Proving the ground-state spin of p-xylylene as a site energy varies

The molecule is C₈H₈, with the SMILES C=C1C=CC(=C)C=C1. Its eight carbons, numbered in that order, have one π orbital each, and the eight bonds are 1–2–3–4–5–6, 7–8, 2–8 and 5–7. The Hamiltonian is H = −t Σ hᵢⱼ + U Σ nᵢ↑nᵢ↓, where hᵢⱼ = Σσ (c†ᵢσ cⱼσ + h.c.) hops along a bond. Here t = 1 and U = 2, so energies are in units of t.

Let H(λ) be this Hamiltonian with the energy of atoms 1 and 6 raised by λ. E(S) is the finite model's lowest energy with eight electrons and total spin S. Which spin is lowest at each point of 3 ≤ λ ≤ 6?

Lower bounds are rounded down, intervals where the spin is proved are rounded inwards, and those that contain a crossing outwards. Percentages come from the printed intervals.

Values on a grid prove nothing in between, but each E is a minimum of functions linear in λ, and so is concave. It therefore lies above the chord through any two lower bounds, between their points, and below the straight line ⟨H(λ)⟩ of any one trial state, whose slope is that state's occupation of the shifted sites. The lower bounds below come from verified Cholesky factorizations (the numbers of multiplets are 1764 for S = 0 and 2352 for S = 1; 20 s in all), and the lines from the lowest state at each point, rounded upwards.

λ | E(0) ≥ | line above E(0) | E(1) ≥ | line above E(1) | other spins ≥
3 | −2.5625 | −4.5622 + 0.6667λ | −2.3014 | −3.5752 + 0.4247λ | −0.5630
4 | −2.0577 | −3.5429 + 0.3714λ | −1.9842 | −2.916 + 0.233λ | −0.0457
4.5 | −1.8960 | −3.1578 + 0.2805λ | −1.8821 | −2.6872 + 0.179λ | 0.1094
4.65 | −1.8556 | −3.0582 + 0.2587λ | −1.8562 | −2.6287 + 0.1662λ | 0.1477
5 | −1.7729 | −2.8514 + 0.2158λ | −1.8027 | −2.5073 + 0.141λ | 0.2255
6 | −1.6014 | −2.4154 + 0.1357λ | −1.6879 | −2.2477 + 0.0934λ | 0.3863

The lines above E(1) from λ = 5 and 6 meet at λ ≈ 5.4538, at a height of −1.7383. The nearest rival chord, under E(0), is at −1.6951 there and clears both ends too, so S = 1 on that whole interval. Between λ = 4.5 and 4.65, the chord under E(1) minus the line −3.1578 + 0.2805λ above E(0) goes from 0.01345 to −0.002725, which gives S = 0 from 4.5 up to 4.624. Between λ = 5 and 4.65, the chord under E(0) minus the line −2.5073 + 0.141λ above E(1) goes from 0.0294 to −0.00395, which gives S = 1 from 5 down to 4.692. The points were chosen one at a time, each near the middle of a long stretch that was still open. Using every interval's chords and the lines from its two ends, they decide this much:

point added | proved | share of the range left open
3 and 6 | S = 0 on (3, 3.56); S = 1 on (5.63, 6) | 69%
5 | S = 0 on (3, 3.62); S = 1 on (4.89, 6) | 42%
4 | S = 0 on (3, 4.38); S = 1 on (4.8, 6) | 14%
4.5 | S = 0 on (3, 4.61); S = 1 on (4.72, 6) | 3.7%
4.65 | S = 0 on (3, 4.638); S = 1 on (4.648, 6) | 0.33%

The singlet and the triplet cross somewhere in 4.638 ≤ λ ≤ 4.648. At λ = 4.65 their lines' slopes are 0.2587 and 0.1662, so raising λ favours the triplet.